Two electrons in a plane and a fixed charge of 1.5: a lower bound from the local energy, built term by term

Electrons 1 and 2 move in the xy plane around a fixed nucleus of charge 1.5. Their distances from it are a and b, and from each other u, and ∇ acts on the coordinates of both. E is the ground-state energy. In atomic units
  H = −∇²/2 + V, with V = −3/(2a) − 3/(2b) + 1/u.
A large variational calculation gives E ≈ −6.07170 (computed), and the continuum starts at −4.5. The task is to prove a lower bound without a basis set.

The configurations are |a − b| ≤ u ≤ a + b. The cosines of the triangle's angles at 1, 2 and the nucleus are c₁ = (a² + u² − b²)/(2au), c₂ = (b² + u² − a²)/(2bu) and c = (a² + b² − u²)/(2ab). The lowest state is unique and has no nodes, so it is a function of a, b and u that is symmetric in a and b. With Δ = ∇²,
  |∇a|² = 1, |∇b|² = 1, |∇u|² = 2, ∇a·∇b = 0, ∇a·∇u = c₁, ∇b·∇u = c₂, Δa = 1/a, Δb = 1/b, Δu = 2/u.

The local energy of φ = exp(−S) is
  W = Hφ/φ = V + ΔS/2 − |∇S|²/2.
For any state ψ of this form, integration by parts gives ⟨ψ|H − W|ψ⟩ = ∫|∇ψ − ψ∇φ/φ|²/2 ≥ 0, so E ≥ inf W (Barta's inequality). Here S must be finite inside the region. It may have cusps, but no kink across a surface, which would add a delta function to W. W is concave in the coefficients of S, so optimizing them is a convex problem with one constraint for each configuration, and only a few constraints are active. Adding a multiple of f to S changes W at the rate Δf/2 − ∇S·∇f. It can raise the best bound by at most its coefficient times the sum of these rates, weighted by the active constraints' Lagrange multipliers. Limits are for ε → 0⁺. Where W diverges, the constraint is that its leading coefficient is not negative, and the rates are those of that coefficient. The rates use the printed coefficients. Multipliers and optimized values are only computed. The multipliers add up to 1, apart from those where W diverges, and negligible ones are left out. “Proved” means that W ≥ the bound, with its denominators cleared, was verified rigorously for all configurations by Bernstein subdivision. Proved bounds are rounded down, and the gaps and their percentages come from the bounds and E as printed.

Start with S = α(a + b) + βu, for which
  W = (α − 3)/(2a) + (α − 3)/(2b) + (β + 1)/u − α² − β² − αβc₁ − αβc₂.
With β = 0 and α = 3, E ≥ −9 is proved, which leaves a gap of 2.9 to the computed E.
At the optimum, the active constraints are:
  (1) a = 1/ε + 0.5, b = 0.5, u = 1/ε (electron 1 far away, in line on the same side of the nucleus): W → −α² − β² + α − 3, multiplier 1
  (2) a = 0.5 + ε, b = ε, u = 0.5 (electron 2 at the nucleus, in line on the same side of the nucleus): εW → α/2 − 3/2, multiplier 10
Constraint (1) lies on a = 1/ε + b, u = 1/ε, where
  W → (α − 3)/(2b) − (α + β)²/2 − (α − β)²/2.

Each new term comes from a scan of simple ones, with constants sized from the variational wave function. Every candidate in turn is added, with all the coefficients roughly optimized, and one is picked by how much of the gap it closes, with a penalty for a long Δf. The other candidates shown are sampled afterwards, favouring those that gain, but leaving out any that beat it or nearly tie. Pairs of the candidates shown are tried too, though some may be skipped. A pair is kept only if it looks clearly better than those tried that include the term picked and have no tiny coefficient. The search also tries dropping a term that it added earlier, or changing any constant in it. These tries are reported only when they are adopted.

Round 1. About 110 candidates are tried for a term γf, including these:
  f = ab/(a + b + u), Δf = (a⁴ − 2a³b + a³u − 2ab³ + b⁴ + b³u)/(abu(a + b + u)²).
  f = a²/(0.2 + a) + b²/(0.2 + b), Δf = 4/(0.2 + a) − 5a/(0.2 + a)² + 2a²/(0.2 + a)³ + 4/(0.2 + b) − 5b/(0.2 + b)² + 2b²/(0.2 + b)³.
  f = a²/(1 + a) + b²/(1 + b), Δf = 4/(1 + a) − 5a/(1 + a)² + 2a²/(1 + a)³ + 4/(1 + b) − 5b/(1 + b)² + 2b²/(1 + b)³.
  f = ln(3 + a² + u²) + ln(3 + b² + u²), Δf = 12/(3 + a² + u²) − 4a²/(3 + a² + u²)² − 8u²/(3 + a² + u²)² − 8auc₁/(3 + a² + u²)² + 12/(3 + b² + u²) − 4b²/(3 + b² + u²)² − 8u²/(3 + b² + u²)² − 8buc₂/(3 + b² + u²)².
  f = b²/(a + u) + a²/(b + u), Δf = 4/(a + u) − b²/(a(a + u)²) − 2b²/(u(a + u)²) − 4bc₂/(a + u)² + 2b²(3 + 2c₁)/(a + u)³ + 4/(b + u) − a²/(b(b + u)²) − 2a²/(u(b + u)²) − 4ac₁/(b + u)² + 2a²(3 + 2c₂)/(b + u)³.
  f = ln(0.3 + a² + u²) + ln(0.3 + b² + u²), Δf = 12/(0.3 + a² + u²) − 4a²/(0.3 + a² + u²)² − 8u²/(0.3 + a² + u²)² − 8auc₁/(0.3 + a² + u²)² + 12/(0.3 + b² + u²) − 4b²/(0.3 + b² + u²)² − 8u²/(0.3 + b² + u²)² − 8buc₂/(0.3 + b² + u²)².
With all the coefficients optimized again:
  f | rates at (1), (2) | weighted sum | best γ | bound
  ab/(a + b + u) | −1, 0.25 | 1.5 | 1.0 | −7.68
  a²/(0.2 + a) + b²/(0.2 + b) | −4.7, 0 | −4.7 | no gain (meaning under about 1% of what is left to gain)
  a²/(1 + a) + b²/(1 + b) | −3.8, 0 | −3.8 | −1.1 | −7.58
  ln(3 + a² + u²) + ln(3 + b² + u²) | 0, 0 | 0 | no gain
  b²/(a + u) + a²/(b + u) | −4, −0.5 | −9 | −0.19 | −7.77
  ln(0.3 + a² + u²) + ln(0.3 + b² + u²) | 0, 0 | 0 | no gain
Keep a²/(1 + a) + b²/(1 + b), so that S = α(a + b) + βu + γ(a²/(1 + a) + b²/(1 + b)).
With γ = −1.1, β = −0.05 and α = 3.2, E ≥ −7.62 is proved, which leaves a gap of 1.5.
At the optimum, the active constraints are:
  (1) a = 1.206, b = 0.096, u = 1.11 (in line on the same side of the nucleus): multiplier 0.68
  (2) a = 0.425, b = 0.145, u = 0.57 (in line on opposite sides of the nucleus): multiplier 0.32
Constraint (1) lies on a = b + ℓ, u = ℓ for some ℓ, where
  W = (α − 3)/(2b) + (β + 1)/ℓ + 2γ/(1 + b) − 5γb/(2(1 + b)²) + γb²/(1 + b)³ + 2γ/(1 + b + ℓ) − 5γ(b + ℓ)/(2(1 + b + ℓ)²) + γ(b + ℓ)²/(1 + b + ℓ)³ + (α − 3)/(2(b + ℓ)) − (α + β + 2γ(b + ℓ)/(1 + b + ℓ) − γ(b + ℓ)²/(1 + b + ℓ)²)²/2 − (α − β + 2γb/(1 + b) − γb²/(1 + b)²)²/2.

Round 2. About 100 candidates are tried for a term δf, including these:
  f = ln(0.1 + a²) + ln(0.1 + b²), Δf = 4/(0.1 + a²) − 4a²/(0.1 + a²)² + 4/(0.1 + b²) − 4b²/(0.1 + b²)².
  f = ab/(3 + a + b)², Δf = a/(b(3 + a + b)²) + b/(a(3 + a + b)²) − 6a/(3 + a + b)³ − 6b/(3 + a + b)³ + 12ab/(3 + a + b)⁴.
  f = u², Δf = 8. It makes ε²W → −4δ² at a = 1/ε + 0.5, b = 0.5, u = 1/ε, so δ = 0.
  f = u/(1 + a + b), Δf = 2/(u(1 + a + b)) − 2(c₁ + c₂)/(1 + a + b)² − u/(a(1 + a + b)²) − u/(b(1 + a + b)²) + 4u/(1 + a + b)³.
  f = ab/(a + b + u).
  f = abu/(2 + a + b + u)².
  f = (a − b)²/(0.2 + u), Δf = 2(a − b)/(a(0.2 + u)) − 2(a − b)/(b(0.2 + u)) + 4/(0.2 + u) − 2(a − b)²/(u(0.2 + u)²) + 4(a − b)(c₂ − c₁)/(0.2 + u)² + 4(a − b)²/(0.2 + u)³.
With all the coefficients optimized again:
  f | rates at (1), (2) | weighted sum | best δ | bound
  ln(0.1 + a²) + ln(0.1 + b²) | 7.9, 1.4 | 5.8 | 0.094 | −7.26
  ab/(3 + a + b)² | 0.098, −0.018 | 0.061 | 1.8 | −7.53
  u/(1 + a + b) | 0.86, −2.7 | −0.28 | −0.14 | −7.55
  ab/(a + b + u) | 0.96, −0.30 | 0.56 | 1.0 | −7.20
  abu/(2 + a + b + u)² | 0.078, −0.0024 | 0.052 | 2.4 | −7.48
  (a − b)²/(0.2 + u) | −8.0, 2.0 | −4.8 | −0.18 | −7.01
Some of their pairs, including the one that looked best, as δf + ηg:
  f | g | best δ, η | bound
  ab/(a + b + u) | (a − b)²/(0.2 + u) | 0.26, −0.16 | −6.97
  ab/(3 + a + b)² | (a − b)²/(0.2 + u) | −2.4, −0.20 | −6.98
  u/(1 + a + b) | abu/(2 + a + b + u)² | −0.066, 2.8 | −7.46
  ln(0.1 + a²) + ln(0.1 + b²) | ab/(a + b + u) | 0.074, 0.98 | −6.86
Keep ln(0.1 + a²) + ln(0.1 + b²) and ab/(a + b + u), so that S = α(a + b) + βu + γ(a²/(1 + a) + b²/(1 + b)) + δ(ln(0.1 + a²) + ln(0.1 + b²)) + ηab/(a + b + u).
With η = 1, δ = 0.07, γ = −0.7, β = −0.15 and α = 2.56, E ≥ −6.9 is proved, which leaves a gap of 0.83.
At the optimum, the active constraints are:
  (1) a = 1.12, b = 0.24, u = 0.88 (in line on the same side of the nucleus): multiplier 0.53
  (2) a = 0.29, b = 0.28, u = 0.57 (in line on opposite sides of the nucleus): multiplier 0.25
  (3) a = 0.2995, b = 0.0465, u = 0.346 (in line on opposite sides of the nucleus): multiplier 0.22
  (4) a = 1.4ε, b = 0.4ε, u = 1.8ε (both at the nucleus, in line on opposite sides of the nucleus): εW → 45α/28 + 5β/9 + 1705η/6804 − 1075/252, multiplier 0.075

Round 3. About 90 candidates are tried for a term ζf, including these:
  f = ln(3 + a² + u²) + ln(3 + b² + u²).
  f = (a − b)²/(1 + u)², Δf = 2(a − b)/(a(1 + u)²) − 2(a − b)/(b(1 + u)²) + 4/(1 + u)² − 4(a − b)²/(u(1 + u)³) + 8(a − b)(c₂ − c₁)/(1 + u)³ + 12(a − b)²/(1 + u)⁴.
  f = a²/(0.5 + a + b + u) + b²/(0.5 + a + b + u).
  f = u². It makes ε²W → −4ζ² at a = 1/ε + 0.5, b = 0.5, u = 1/ε, so ζ = 0.
  f = (a − u)/(1 + a + u) + (b − u)/(1 + b + u).
  f = ab/(0.5 + a + b + u), Δf = a/(b(0.5 + a + b + u)) + b/(a(0.5 + a + b + u)) − a(3 + 2c₂)/(0.5 + a + b + u)² − 2ab/(u(0.5 + a + b + u)²) − b(3 + 2c₁)/(0.5 + a + b + u)² + 4ab(2 + c₁ + c₂)/(0.5 + a + b + u)³.
  f = ln(0.3 + a + b), Δf = 1/(a(0.3 + a + b)) + 1/(b(0.3 + a + b)) − 2/(0.3 + a + b)².
With all the coefficients optimized again:
  f | rates at (1), (2), (3), (4) | weighted sum | best ζ | bound
  ln(3 + a² + u²) + ln(3 + b² + u²) | 1.9, −0.99, 0.86, 0 | 0.95 | 0.23 | −6.69
  (a − b)²/(1 + u)² | −0.88, 0.81, −1.1, 0 | −0.51 | −0.19 | −6.79
  a²/(0.5 + a + b + u) + b²/(0.5 + a + b + u) | −1.0, 0.44, 1.1, 0 | −0.18 | −0.91 | −6.75
  (a − u)/(1 + a + u) + (b − u)/(1 + b + u) | −2.4, 2.2, 9.4, 0.50 | 1.4 | 0.21 | −6.74
  ab/(0.5 + a + b + u) | −0.58, −0.39, 1.5, 0 | −0.075 | −0.30 | −6.84
  ln(0.3 + a + b) | −1.9, −3.0, 8.9, 5.4 | 0.61 | 0.036 | −6.84
Keep ln(3 + a² + u²) + ln(3 + b² + u²), so that S = α(a + b) + βu + γ(a²/(1 + a) + b²/(1 + b)) + δ(ln(0.1 + a²) + ln(0.1 + b²)) + ηab/(a + b + u) + ζ(ln(3 + a² + u²) + ln(3 + b² + u²)).
With ζ = 0.24, η = 0.8, δ = 0.07, γ = −1, β = −0.323 and α = 2.65, E ≥ −6.73 is proved, which leaves a gap of 0.66.

So far, S = 2.65(a + b) − 0.323u − (a²/(1 + a) + b²/(1 + b)) + 0.07(ln(0.1 + a²) + ln(0.1 + b²)) + 0.8ab/(a + b + u) + 0.24(ln(3 + a² + u²) + ln(3 + b² + u²))
gives E ≥ −6.73. The gap is 22% of the first one, and 42% of the binding energy. Optimized, all the terms give −6.69, and leaving out one that was added earlier would give:
  without a²/(1 + a) + b²/(1 + b): −7.68
  without ln(0.1 + a²) + ln(0.1 + b²): −7.12
  without ab/(a + b + u): −7.08

The search went further. Those steps are left out, as each gained little or was not proved, but they did lead to a better bound. The best one proved is E ≥ −6.64, which leaves a gap of 0.57, and comes from
  S = 2.39(a + b) − 0.364u − 0.8(a²/(1 + a) + b²/(1 + b)) + 0.06(ln(0.1 + a²) + ln(0.1 + b²)) + 1.24ab/(a + b + u) + 0.3(ln(3 + a² + u²) + ln(3 + b² + u²)) + 0.09 ln(0.3 + a + b).